Weighted clusters for the mixed-field Ising antiferromagnet on a 2/5-depleted square lattice, J = (1, 0.2, 0.4, 0.5), g = 1, h = 0.4

Spins 1/2 with Pauli matrices X, Y, Z sit on an infinite square lattice with 2/5 of its sites removed. Its 2D cell has six sites (A1, A2, B1, B2, C, D), and C(1,−1) is C shifted by (1,−1) cells. Each cell's seven bonds form four symmetry classes:
class 1, J₁ = 1: A1–A2 (making dimers)
class 2, J₂ = 0.2: A1–B1, A2–B2 (making dimers)
class 3, J₃ = 0.4: B1–C, B2–C(1,−1) (making three-site paths)
class 4, J₄ = 0.5: A1–D(−1,0), A2–D (making three-site paths)
H = Σ J ZᵢZⱼ − h Σ Xᵢ − g Σ Zᵢ counts each bond once, with g = 1 and h = 0.4. Bound the ground-state energy per site, e.

Bounds are rounded outwards (lower ones down, upper ones up). Gaps and percentages come from the printed numbers.

Let z₁, z₂, z₃, z₄ be the means of ⟨ZZ⟩ over each class, x(A), x(B), x(C), x(D) those of ⟨X⟩ over each letter's sites and m(A), m(B), m(C), m(D) those of ⟨Z⟩ over each letter's sites. Then e = (1/6)z₁ + (1/15)z₂ + (2/15)z₃ + (1/6)z₄ − (2/15)x(A) − (2/15)x(B) − (1/15)x(C) − (1/15)x(D) − (1/3)m(A) − (1/3)m(B) − (1/6)m(C) − (1/6)m(D). A site's X term anticommutes with its half of its bonds plus its Z term, of norm 1.85 at an A site, 1.3 at a B site, 1.4 at a C site and 1.5 at a D site. Their squares add, so e ≥ −(1/3)√(0.4² + 1.85²) − (1/3)√(0.4² + 1.3²) − (1/6)√(0.4² + 1.4²) − (1/6)√(0.4² + 1.5²) ≥ −1.5858.

Any state bounds e from above. These repeat a unit along the given cell vectors, perhaps with commuting or disjoint gates on top, so that interval arithmetic can evaluate them on the infinite lattice.
optimized unit | repeated by | e ≤
twelve unentangled spins | (2,0) (0,1) | −0.8376
twelve spins with 14 commuting gates exp(−iθSᶻSᶻ), one a bond, in local axes | (2,0) (0,1) | −0.8441
one 15-site and three 3-site clusters | (4,0) (0,1) | −0.8486
one 15-site and three 3-site clusters joined by two 4-site gates | (3,1) (1,−1) | −0.8499

For Anderson's cluster bound, spread one cell's total couplings, 1 for z₁, 0.4 for z₂, 0.8 for z₃, 1 for z₄, −0.8 for x(A), −0.8 for x(B), −0.4 for x(C), −0.4 for x(D), −2 for m(A), −2 for m(B), −1 for m(C) and −1 for m(D), over the matching terms in a cluster, to make an operator W. Averaged over its symmetry copies, ⟨W⟩ = 6e in the ground state, so e ≥ λ/6 for its lowest eigenvalue λ. The weights can be tuned, and other terms added with weights that cancel over equivalent places, since neither changes that average. These are four of 34 clusters tried with tuned weights, each the best trade-off of bound and simplicity in its size range, except III, picked as a weaker contrast:
I, A1 with its three neighbours and three further sites: A1, A2, B1, D(−1,0), D, A2(−1,0), C
II, D with its two neighbours and six further sites: D, A2, A1(1,0), A1, A2(1,0), B2, B1(1,0), C(1,0), C(1,−1)
III, C with its two neighbours and six further sites: C, B1, B2(−1,1), A1, A2(−1,1), D(−1,0), D(−1,1), A2, A1(−1,1)
IV, D with its two neighbours and eight further sites: D, A2, A1(1,0), A1, A2(1,0), B2, B1(1,0), B1, B2(1,0), C(1,0), C(1,−1)

The table has certified lower bounds on e, with the number of free weights in brackets. The gap is from a row's best bound to the best trial state's energy, relative to that energy's magnitude, 0.8499.
cluster | sites | bonds by class | equal weights | tuned weights | added pair terms | added three-site terms | gap | seconds
I | 7 | 1+1+1+3 | −0.9388 | −0.8535 (8) | −0.8532 (24) | −0.8532 (56) | 0.39% | 0.2
II | 9 | 2+2+2+2 | −1.0253 | −0.8540 (2) | −0.8540 (3) | not run | 0.48% | 0.2
III | 9 | 2+2+2+2 | −1.0252 | −0.8590 (2) | −0.8589 (3) | not run | 1.1% | 0.1
IV | 11 | 2+4+2+2 | −0.9704 | −0.8540 (5) | −0.8539 (16) | not run | 0.47% | 2
On I, tuned weights close 96% of the gap from −0.9388, added pair terms 0.34% and added three-site terms none. The 7 sites of I beat the 9 of III by 0.0057.

Number the sites of II from 1 to 9. Each row's terms share its weight evenly.
for | terms | equal weight | mean in a ground state of that W | tuned weight
z₁ | 2–4, 3–5 | 1 | −0.936 | 1
z₂ | 2–6, 3–7 | 0.4 | −0.873 | 0.4
z₃ | 6–9, 7–8 | 0.8 | 0.456 | 0.8
z₄ | 1–2, 1–3 | 1 | −0.934 | 1
x(A) | 2, 3 | −0.4 | 0.299 | −0.59
x(A) | 4, 5 | −0.4 | 0.206 | −0.21
x(B) | 6, 7 | −0.8 | 0.400 | −0.8
x(C) | 8, 9 | −0.4 | 0.846 | −0.4
x(D) | 1 | −0.4 | 0.203 | −0.4
m(A) | 2, 3 | −1 | −0.953 | −1.61
m(A) | 4, 5 | −1 | 0.978 | −0.39
m(B) | 6, 7 | −2 | 0.913 | −2
m(C) | 8, 9 | −1 | 0.526 | −1
m(D) | 1 | −1 | 0.979 | −1
Equal weights let m(A) be −0.953 on site 2 but 0.978 on the equivalent site 4. Tuning gives these two terms the weights −0.81 and −0.20, and both means become 0.084 in a mixture of the tuned W's lowest states. With these rounded weights, interval Cholesky factorization proves W ≥ −5.1241, so e ≥ −0.8541. The table's −0.8540 comes from a separate certificate, with the weights tuned to seven decimals.

The best lower bound is the table's entry for I with added pair terms, whose certificate isn't printed. So −0.8532 ≤ e ≤ −0.8499, which is 0.0123 to 0.0156 below the unentangled state's −0.8376. Diagonalizing 12 sites with periods (2,0) (0,1) gives an uncertified −0.8524.
uncertified mean | optimum of cluster I | best trial state | difference × coefficient in e
z₁ | −0.7373 | −0.7267 | 0.0018
z₂ | 0.0104 | 0.0617 | 0.0034
z₃ | 0.4326 | 0.4522 | 0.0026
z₄ | −0.2015 | −0.1437 | 0.0096
x(A) | 0.5947 | 0.6179 | −0.0031
x(B) | 0.5157 | 0.4979 | 0.0024
x(C) | 0.8124 | 0.8130 | −0.00004
x(D) | 0.5779 | 0.5522 | 0.0017
m(A) | 0.0847 | 0.0870 | −0.0008
m(B) | 0.8405 | 0.8604 | −0.0066
m(C) | 0.5694 | 0.5663 | 0.0005
m(D) | 0.6663 | 0.7157 | −0.0082
The last column adds up to 0.0033, which is cluster I's gap.

Retuning cluster I, without added terms, at other values of g gives these bounds, beside some of its uncertified means:
g | e ≥ | m(A) | m(B) | m(C) | m(D)
0.25 | −0.6413 | 0.01 | 0.26 | −0.06 | 0.05
0.5 | −0.6767 | 0.02 | 0.55 | −0.06 | 0.13
0.75 | −0.7450 | 0.04 | 0.74 | 0.21 | 0.34
1.25 | −0.9972 | 0.17 | 0.90 | 0.78 | 0.84
1.5 | −1.1649 | 0.32 | 0.93 | 0.88 | 0.91
2 | −1.5657 | 0.73 | 0.96 | 0.95 | 0.95
Used as a trial state at another g, the original ground state has energy e + (−(1/3)m(A) − (1/3)m(B) − (1/6)m(C) − (1/6)m(D))(g − 1), which can't be below that row's bound. Since e ≤ −0.8499, g = 1.25 gives (1/3)m(A) + (1/3)m(B) + (1/6)m(C) + (1/6)m(D) ≤ (−0.9972 + 0.8499)/(−0.25) ≤ 0.590 and g = 0.75 gives (1/3)m(A) + (1/3)m(B) + (1/6)m(C) + (1/6)m(D) ≥ (−0.7450 + 0.8499)/0.25 ≥ 0.419.